Magnetization steps of spins 5/2 on a chain of three edge-sharing tetrahedra

All 8 sites have spin s = 5/2. H = Σ J Sᵢ·Sⱼ over 16 bonds:
J = 1 on 1–2, 1–3, 1–4, 2–3, 2–4, 3–4, 3–5, 3–6, 4–5, 4–6, 5–6, 5–7, 5–8, 6–7, 6–8, 7–8
Bound the lowest energy E(S) of each total spin. With M the total Sᶻ, which M are provably the ground state's in H − hM?

Bounds on E(S) are rounded outwards (lower ones down, upper ones up), and the largest ε is rounded up. Gaps, steps and percentages come from the printed numbers.

The polarized state has E(20) = 16×6.25 = 100. A magnon Σ uᵢS⁻ᵢ lowers this by ε if εuᵢ = Σⱼ J sⱼ(uᵢ − uⱼ). Here Σⱼ J sⱼ is 7.5 on {1,2,7,8} and 12.5 on {3,4,5,6}, which leads to ε(ε − 10)³(ε − 15)²(ε² − 20ε + 50) = 0. The largest ε is the top root of ε² − 20ε + 50, just under 17.0711. With each spin split into 2s spins 1/2, magnons are bosons whose hard cores and SᶻSᶻ repulsion (J > 0) only raise the energy, so E(20 − k) ≥ 100 − 17.0711k, and ε is the saturation field.

For S = 18, split H − 15.5M into solvable pieces, whose minima add up to a lower bound. S(A) sums the spins on the sites A, and a ⊗ b → c gives the sizes of two spins and of their sum. M′ is a piece's own M:
  −S₁·S₂ is least at 5/2 ⊗ 5/2 → 5: −6.25; likewise S₇·S₈
  0.5 S(1,2,3)² − 7.5M′ is least at spin 13/2: 0.5×48.75 − 7.5×(13/2) = −24.375; likewise S(1,2,4)², S(5,7,8)² and S(6,7,8)²
  0.5 S(3,4,5,6)² − 8M′ is least at spin 7: 0.5×56 − 8×7 = −28
Bonds in several pieces get their full J: 2×1 − 1 = 1 on 1–2 (and bonds equivalent by symmetry). The pieces' fields total 2×7.5 = 15 on 1, 2, 7, 8; 8 + 7.5 = 15.5 on 3, 4, 5, 6. The field missing on single spins costs at most 4×0.5×(5/2) = 5. Subtract the squares' s(s+1) terms, 70. The sum is −2×6.25 − 4×24.375 − 28 − 5 − 70 = −213, so at M = S, E(S) ≥ −213 + 15.5S.

A moment bound minimizes ⟨H⟩ requiring only ⟨O†O⟩ ≥ 0 for spin polynomials O of a given degree (at degree 3, scalars and vectors on connected sites), and that S² acts as S(S+1) in the moments used. From degree 2 it also uses two facts about a sector's lowest state: ⟨[H, Sᵢ·Sⱼ×Sₖ]⟩ = 0, and ⟨[O, [H, O]]⟩ ≥ 0 for O = Σ c Sᵢ·Sⱼ. At S = 18 the sizes are 6 (<0.1 s), 53 (<0.1 s) and 216 (0.2 s) moments. Certified bounds on E(S), with the pieces retuned for each S:
S | multiplets | magnons ≥ | pieces ≥ | degree 1 ≥ | degree 2 ≥ | degree 3 ≥ | trial ≤
19 | 7 | 82.92 | 82.50 | 64.71 | 82.90 | 82.92 | 82.93
18 | 28 | 65.85 | 66.00 | 49.31 | 66.83 | 66.88 | 66.89
17 | 84 | 48.78 | 50.50 | 34.94 | 51.80 | 51.88 | 51.89
16 | 210 | 31.71 | 36.00 | 21.59 | 37.79 | 37.90 | 37.91
15 | 462 | 14.64 | 23.00 | 9.25 | 24.82 | 24.95 | 24.96
14 | 916 | −2.43 | 10.17 | −2.08 | 12.87 | 13.03 | 13.04
13 | 1660 | −19.50 | −1.44 | −12.41 | 1.94 | 2.13 | 2.14
12 | 2779 | −36.57 | −12.08 | −21.76 | −7.97 | −7.75 | −7.74
11 | 4333 | −53.64 | −21.91 | −30.14 | −16.86 | −16.63 | −16.61
10 | 6328 | −70.72 | −30.67 | −37.58 | −24.76 | −24.51 | −24.50
9 | 8680 | −87.79 | −37.89 | −44.12 | −31.67 | −31.42 | −31.41
8 | 11,200 | −104.86 | −44.34 | −49.79 | −37.62 | −37.40 | −37.38
7 | 13,600 | −121.93 | −49.00 | −54.64 | −42.67 | −42.47 | −42.46
6 | 15,520 | −139.00 | −53.00 | −58.73 | −46.86 | −46.70 | −46.69
5 | 16,576 | −156.07 | −56.00 | −62.11 | −50.28 | −50.15 | −50.14
4 | 16,429 | −173.14 | −59.00 | −64.83 | −52.99 | −52.89 | −52.88
3 | 14,875 | −190.21 | −61.00 | −66.94 | −55.08 | −55.00 | −54.98
2 | 11,900 | −207.28 | −63.00 | −68.49 | −56.62 | −56.55 | −56.50
1 | 7700 | −224.36 | −64.00 | −69.50 | −57.62 | −57.59 | −57.54
0 | 2666 | −241.43 | −65.00 | −70.01 | −58.12 | −58.10 | −57.97

Relative to the spectrum's width, about 100 + 57.97 = 157.97, the worst gaps to the trial energies are 116% for magnons (at S = 0), 4.5% for pieces (at S = 0), 12% for degree 1 (at S = 19), 0.16% for degree 2 (at S = 9) and 0.082% for degree 3 (at S = 0).

M = S is lowest wherever its trial energy − hS is below the lower bound − hS′ of every other spin S′. That proves these steps below saturation:
  M = 0 between h = 0 and −57.59 + 57.97 = 0.38
  M = 1 between h = −57.54 + 58.1 = 0.56 and −56.55 + 57.54 = 0.99
  M = 2 between h = −56.5 + 57.59 = 1.09 and −55 + 56.5 = 1.5
  M = 3 between h = −54.98 + 56.55 = 1.57 and −52.89 + 54.98 = 2.09
  M = 4 between h = −52.88 + 55 = 2.12 and −50.15 + 52.88 = 2.73
  M = 5 between h = −50.14 + 52.89 = 2.75 and −46.7 + 50.14 = 3.44
  M = 6 between h = −46.69 + 50.15 = 3.46 and −42.47 + 46.69 = 4.22
  M = 7 between h = −42.46 + 46.7 = 4.24 and −37.4 + 42.46 = 5.06
  M = 8 between h = −37.38 + 42.47 = 5.09 and −31.42 + 37.38 = 5.96
  M = 9 between h = −31.41 + 37.4 = 5.99 and −24.51 + 31.41 = 6.9
  M = 10 between h = −24.5 + 31.42 = 6.92 and −16.63 + 24.5 = 7.87
  M = 11 between h = −16.61 + 24.51 = 7.9 and −7.75 + 16.61 = 8.86
  M = 12 between h = −7.74 + 16.63 = 8.89 and 2.13 + 7.74 = 9.87
  M = 13 between h = 2.14 + 7.75 = 9.89 and 13.03 − 2.14 = 10.89
  M = 14 between h = 13.04 − 2.13 = 10.91 and 24.95 − 13.04 = 11.91
  M = 15 between h = 24.96 − 13.03 = 11.93 and 37.9 − 24.96 = 12.94
  M = 16 between h = 37.91 − 24.95 = 12.96 and 51.88 − 37.91 = 13.97
  M = 17 between h = 51.89 − 37.9 = 13.99 and 66.88 − 51.89 = 14.99
  M = 18 between h = 66.89 − 51.88 = 15.01 and 82.92 − 66.89 = 16.03
  M = 19 between h = 82.93 − 66.88 = 16.05 and 100 − 82.93 = 17.07
The widest of these, at 9/10 of the full M, spans 6.0% of the saturation field.